Freezing one spin at a time: a lower bound for a C₉H₉ anion with one triangle in the Hubbard model

The neutral parent is C₉H₉, with the SMILES [CH2]C=C(C=C)C=C1C=C1. Its nine carbons, numbered in that order, have one π orbital each, and the nine bonds are 1–2–3–4–5, 6–7–8–9, 3–6 and 7–9. The Hamiltonian is H = −t Σ hᵢⱼ + U Σ nᵢ↑nᵢ↓, where hᵢⱼ = Σσ (c†ᵢσ cⱼσ + h.c.) hops along a bond. Here t = 1 and U = 4, so energies are in units of t.

We bound E₀, the lowest energy of this finite lattice model with 10 π electrons, from below using only 9×9 matrices.

Bounds are rounded outwards (lower ones down, upper ones up), unless marked “about”. Gaps and percentages come from the printed numbers.

The Hückel levels are −2.273, −1.833, −1, −0.594, 0.290, 1 (twice), 1.365 and 2.043, so 10 free electrons close a shell below a gap of 0.710. Minimizing the one-body part and the interaction separately gives about −6.82. From above, the best determinant found, with Sᶻ = 1, gives −0.901 and a Lanczos vector of spin 0 over 15,876 determinants gives E₀ ≤ −1.976, a correlation energy of 1.075.

Every multiplet has a state with five electrons of each spin. Write H = H↑ + H↓, where H↑ has the up spins' one-body terms and half of the interaction. The down electrons don't move in H↑ (a Falicov–Kimball model), so its minimum is found by freezing them on five atoms, raising those by 2, and filling the lowest five levels. H↓ has the same minimum. There are 126 patterns, in 55 symmetry classes, and all were bounded in interval arithmetic in <0.01 s. These are the lowest eight and the highest two. A bond is cut if just one of its ends holds a frozen electron.

frozen on | equivalent patterns | bonds cut | moving electrons there | energy ≥
{2, 4, 7, 8, 9} | 1 | 5 | 1.50 | −1.6957
{1, 3, 7, 8, 9} | 2 | 5 | 1.45 | −1.5905
{2, 3, 7, 8, 9} | 2 | 4 | 1.53 | −1.5055
{1, 4, 7, 8, 9} | 2 | 4 | 1.53 | −1.5055
{2, 3, 4, 7, 8} | 2 | 6 | 1.60 | −1.4146
{2, 4, 6, 7, 8} | 2 | 7 | 1.58 | −1.3353
{2, 6, 7, 8, 9} | 2 | 3 | 1.42 | −1.3273
{2, 3, 4, 8, 9} | 1 | 5 | 1.67 | −1.2940
{1, 2, 4, 5, 6} | 1 | 4 | 1.55 | −0.5352
{1, 2, 3, 4, 5} | 1 | 1 | 2.00 | −0.4339

With {2, 4, 7, 8, 9} frozen, the filled levels are −1.541, −0.512, −0.414, 0 and 0.772, and the next is 2.414. Before rounding, the filled levels add up to the table's first energy, so E₀ ≥ 2×(−1.6957) = −3.3914. That closes 71% of the distance from −6.82 to the upper bound and leaves 132% of the correlation energy.

Nothing yet makes the frozen and the moving electrons share one density, as the two spins do at Sᶻ = 0 in any multiplet. Adding Σ wᵢ(nᵢ↑ − nᵢ↓) to H↑ and subtracting it from H↓ leaves H unchanged, and keeps the halves mirror images. A moving electron now pays wᵢ and a frozen one −wᵢ. The table gives mean densities per spin and atom for the pattern above, each rounded on its own, and tuned values of w, with w₁ = 0.

equivalent atoms | frozen | moving | trial state | w
1, 5 | 0 | 0.89 | 0.57 | 0
2, 4 | 1 | 0.21 | 0.56 | −0.08
3 | 0 | 0.81 | 0.64 | −0.1
6 | 0 | 0.91 | 0.57 | −0.04
7 | 1 | 0.34 | 0.56 | −0.23
8, 9 | 1 | 0.37 | 0.48 | −0.18

lowest patterns now | bonds cut | filled levels' sum ≥ | Σw over the pattern | energy ≥
{1, 2, 3, 5, 7} | 6 | −1.7236 | −0.41 | −1.3136
{2, 4, 7, 8, 9} | 5 | −2.0588 | −0.75 | −1.3088
{1, 3, 5, 6, 7} | 6 | −1.6777 | −0.37 | −1.3077
{1, 2, 4, 6, 8} | 7 | −1.6846 | −0.38 | −1.3046
{1, 3, 7, 8, 9} | 5 | −1.9945 | −0.69 | −1.3045
{2, 3, 4, 6, 8} | 5 | −1.7740 | −0.48 | −1.2940

So E₀ ≥ 2×(−1.3136) = −2.6272, and the gap shrinks by 54%, to 61% of the correlation energy. For other U and electron numbers N the same steps give:

U | N | a lowest pattern at w = 0 | bonds cut | E₀ ≥ | with tuned w | E₀ ≤ (determinant)
−4 | 10 | {1, 3, 5, 6, 8} | 7 | −25.583 | −25.300 | −23.756
0.5 | 10 | {2, 4, 7, 8, 9} | 5 | −9.684 | −9.446 | −9.384
2 | 10 | {2, 4, 7, 8, 9} | 5 | −6.686 | −5.988 | −5.129
8 | 10 | {2, 4, 7, 8, 9} | 5 | 1.927 | 2.660 | 4.499
16 | 10 | {2, 4, 7, 8, 9} | 5 | 10.878 | 11.378 | 13.207
4 | 8 | {1, 3, 5, 8} | 7 | −7.241 | −6.995 | −5.377
4 | 12 | {2, 3, 6, 7, 8, 9} | 2 | 3.913 | 4.500 | 5.879